80 spins with all-to-all anisotropic exchange: bounds from sums of squares

80 spins ½ in a fully symmetric state have ferromagnetic couplings along x and antiferromagnetic ones along y, in a field (0, 0, 200). On the 81 states of S = 40, with [S_x, S_y] = iS_z,
H = −3 S_x² + 2 S_y² − 200 S_z.
Bound the lowest eigenvalue E.

Bounds are rounded outwards (lower ones down, upper ones up). Gaps and percentages come from the printed numbers, unless stated otherwise.

A coherent state along the unit vector n has ⟨S_x²⟩ = 1580 n_x² + 20, so ⟨H⟩ = −4740 n_x² + 3160 n_y² − 8000 n_z − 20. At n = (0.54, 0, √0.7084), E ≤ −8135.5. At the unrounded minimum the curvatures of ⟨H⟩/S are 68.22 and 395.0, so harmonic fluctuations would lower its −8135.53 by (√395.0 − √68.22)²/4, to −8169.26 (uncertified). With m the projection on the unrounded best n, the states m = 39 and 38 lie 232 and 462 above m = 40, and |⟨40|H|38⟩| ≈ 116. Mixing m ≥ 38 gives E ≤ −8163.21, m ≥ 36 gives E ≤ −8169.06, m ≥ 32 gives E ≤ −8172.02 and m ≥ 24 gives E ≤ −8173.12.

Berezin–Lieb. H is an integral over coherent-state projectors, which resolve the identity, of a function found by S_x → 41 n_x and S_x² → 41·41.5 n_x² − 20.5. So E is at least that function's minimum on the sphere. The function is −5104.5 n_x² + 3403 n_y² − 8200 n_z + 20.5. Adding 5104.5 (n² − 1) and completing squares, E ≥ 20.5 − 5104.5 − 4100²/5104.5 ≥ −8377.2.

Real squares. Adding 3 times the Casimir S_x² + S_y² + S_z² = 1640 gives H + 4920 = 5 S_y² + 3 S_z² − 200 S_z. Completing each square, E ≥ −4920 − 100²/3 ≥ −8253.4. Equality would need the sharp values S_y = 0 and S_z ≈ 33.3, against ΔS_x ΔS_y ≥ |⟨S_z⟩|/2 ≈ 16.65.

Complex squares are positive too, and bring in the commutators:
A = 0.006 S_x + 0.17 iS_y, A†A = 0.000036 S_x² + 0.0289 S_y² − 0.00102 S_z,
B = 3.006 S_z − 99.915, B†B = 9.036036 S_z² − 600.68898 S_z + 9983.007225.
With 3.006 times the Casimir,
H + 4929.84 = 0.006 S_x² + 5.006 S_y² + 3.006 S_z² − 200 S_z = A†A/0.006 + B†B/3.006 + r S_y² − 99.915²/3.006,
where r = 5.006 − 0.17²/0.006 ≈ 0.19 > 0. So E ≥ −4929.84 − 99.915²/3.006 ≥ −8250.87.

Diagonalization gives E ≤ −8176.75, which is about 41.2 below the best coherent state's −8135.53. Gaps are shares of that 41.2. The ground state's unrounded moments give ⟨A†A/0.006⟩ ≈ 22, ⟨B†B/3.006⟩ ≈ 51 and ⟨r S_y²⟩ ≈ 1.0. The harmonic estimate is too high by 18%. The best sums of squares of polynomials of degree d in the spin give these bounds, beside the (uncertified) moments of their dual solutions. Each row has its own certificate, which isn't printed, so d = 1 can beat the rounded squares above.
d | operators | E ≥ | gap | ⟨S_x²⟩ | ⟨S_y²⟩ | ⟨S_z²⟩ | ⟨S_z⟩ | time
1 | 4 | −8250.73 | 180% | 533.69 | 0.52 | 1105.80 | 33.25 | 20 ms
2 | 9 | −8182.24 | 13% | 409.73 | 4.97 | 1225.30 | 34.81 | 60 ms
3 | 16 | −8177.75 | 2.4% | 403.20 | 5.38 | 1231.42 | 34.89 | 0.1 s
4 | 25 | −8176.89 | 0.34% | 399.72 | 5.40 | 1234.88 | 34.94 | 0.4 s
exact | – | −8176.76 | – | 398.37 | 5.36 | 1236.27 | 34.96 | –

For other spins, with the linear terms multiplied by S/40, the energy, that scale and each method's gap are below. The row S = 40 uses the figures above, and the others unrounded ones.
S | E ≤ | scale | Berezin–Lieb | real squares | d = 1 | d = 2
10 | −524.6 | 15.4 | 316% | 89% | 75% | 0.45%
20 | −2062.3 | 27.6 | 347% | 112% | 104% | 2.5%
40 | −8176.7 | 41.2 | 487% | 186% | 180% | 13%
80 | −32606.9 | 69.7 | 586% | 239% | 235% | 16%